Magnetization steps of spins 3/2 on a pentagonal bipyramid

All 7 sites have spin s = 3/2. H = Σ J Sᵢ·Sⱼ over 15 bonds:
J = 1 on 1–2, 1–5, 1–6, 1–7, 2–3, 2–6, 2–7, 3–4, 3–6, 3–7, 4–5, 4–6, 4–7, 5–6, 5–7
Bound the lowest energy E(S) of each total spin. With M the total Sᶻ, which M are provably the ground state's in H − hM?

Bounds on E(S) are rounded outwards (lower ones down, upper ones up). Gaps, steps and percentages come from the printed numbers.

The polarized state has E(21/2) = 15×2.25 = 33.75. A magnon Σ uᵢS⁻ᵢ lowers this by ε if εuᵢ = Σⱼ J sⱼ(uᵢ − uⱼ). Here Σⱼ J sⱼ is 6 on {1…5} and 7.5 on {6,7}, which leads to ε(ε − 15/2)(ε − 21/2)(ε² − (27/2)ε + 171/4)² = 0. The largest ε is 10.5. With each spin split into 2s spins 1/2, magnons are bosons whose hard cores and SᶻSᶻ repulsion (J > 0) only raise the energy, so E(21/2 − k) ≥ 33.75 − 10.5k, and ε is the saturation field. A mode with this ε has u = 2 on {1…5} and −5 on {6,7}.

For S = 9/2, split H − (150/29)M into solvable pieces and their symmetry images, whose minima add up to a lower bound. S(A) sums the spins on the sites A, and a ⊗ b → c gives the sizes of two spins and of their sum. M′ is a piece's own M:
  (5/29) S₁·S₂ − (15/29)M′ is least at 3/2 ⊗ 3/2 → 2: (5/29)×(−3/4) − (15/29)×2 = −135/116; likewise S₁·S₅, S₂·S₃, S₃·S₄ and S₄·S₅
  (6/29) S(1,2,6)² − (30/29)M′ is least at spin 3/2: (6/29)×(15/4) − (30/29)×(3/2) = −45/58 [10 images]
  (5/29) S(6,7)·S(1…5) is least at 3 ⊗ 15/2 → 9/2: (5/29)×(−51/2) = −255/58
Bonds in several pieces get their full J: 2×12/29 + 5/29 = 1 on 1–2, 1–6 (and bonds equivalent by symmetry). The pieces' fields total 4×30/29 + 2×15/29 = 150/29 on 1…5; 5×30/29 = 150/29 on 6, 7. Subtract the squares' s(s+1) terms, 675/29. The sum is −5×135/116 − 10×45/58 − 255/58 − 675/29 = −165/4, so at M = S, E(S) ≥ −165/4 + (150/29)S.

A moment bound minimizes ⟨H⟩ requiring only ⟨O†O⟩ ≥ 0 for spin polynomials O of a given degree (at degree 3, scalars and vectors on connected sites), and that S² acts as S(S+1) in the moments used. From degree 2 it also uses two facts about a sector's lowest state: ⟨[H, Sᵢ·Sⱼ×Sₖ]⟩ = 0, and ⟨[O, [H, O]]⟩ ≥ 0 for O = Σ c Sᵢ·Sⱼ. At S = 9/2 the sizes are 4 (<0.1 s), 29 (<0.1 s) and 146 (0.4 s) moments. Certified bounds on E(S), with the pieces retuned for each S:
S | multiplets | magnons ≥ | pieces ≥ | degree 1 ≥ | degree 2 ≥ | degree 3 ≥ | trial ≤
19/2 | 6 | 23.250 | 22.804 | 14.249 | 23.249 | 23.249 | 23.250
17/2 | 21 | 12.750 | 11.931 | 4.749 | 13.749 | 13.749 | 13.751
15/2 | 56 | 2.250 | 3.120 | −3.751 | 5.249 | 5.249 | 5.251
13/2 | 119 | −8.250 | −5.347 | −11.251 | −2.251 | −2.251 | −2.249
11/2 | 210 | −18.750 | −11.854 | −17.751 | −8.751 | −8.751 | −8.749
9/2 | 315 | −29.250 | −17.975 | −21.113 | −14.251 | −14.251 | −14.249
7/2 | 400 | −39.750 | −21.584 | −23.292 | −16.963 | −16.795 | −16.677
5/2 | 426 | −50.250 | −24.750 | −24.743 | −18.931 | −18.655 | −18.447
3/2 | 364 | −60.750 | −26.250 | −25.459 | −20.135 | −19.755 | −19.529
1/2 | 210 | −71.250 | −26.250 | −25.398 | −20.578 | −20.211 | −19.920
At S = 1/2 the degree 3 minimization didn't converge, so that bound holds but may be needlessly low.

Relative to the spectrum's width, about 33.75 + 19.92 = 53.67, the worst gaps to the trial energies are 95.6% for magnons (at S = 1/2), 13% for pieces (at S = 3/2), 17% for degree 1 (at S = 11/2), 1.2% for degree 2 (at S = 1/2) and 0.54% for degree 3 (at S = 1/2).

M = S is lowest wherever its trial energy − hS is below the lower bound − hS′ of every other spin S′. That proves these steps below saturation:
  M = 1/2 between h = 0 and −19.755 + 19.92 = 0.165
  M = 3/2 between h = −19.529 + 20.211 = 0.682 and −18.655 + 19.529 = 0.874
  M = 5/2 between h = −18.447 + 19.755 = 1.308 and −16.795 + 18.447 = 1.652
  M = 7/2 between h = −16.677 + 18.655 = 1.978 and −14.251 + 16.677 = 2.426
  M = 9/2 between h = −14.249 + 16.795 = 2.546 and −8.751 + 14.249 = 5.498
  M = 11/2 between h = −8.749 + 14.251 = 5.502 and −2.251 + 8.749 = 6.498
  M = 13/2 between h = −2.249 + 8.751 = 6.502 and 5.249 + 2.249 = 7.498
  M = 15/2 between h = 5.251 + 2.251 = 7.502 and 13.749 − 5.251 = 8.498
  M = 17/2 between h = 13.751 − 5.249 = 8.502 and 23.25 − 13.751 = 9.499
  M = 19/2 between h = 23.25 − 13.749 = 9.501 and 33.75 − 23.25 = 10.5
The widest of these, at 3/7 of the full M, spans 28% of the saturation field.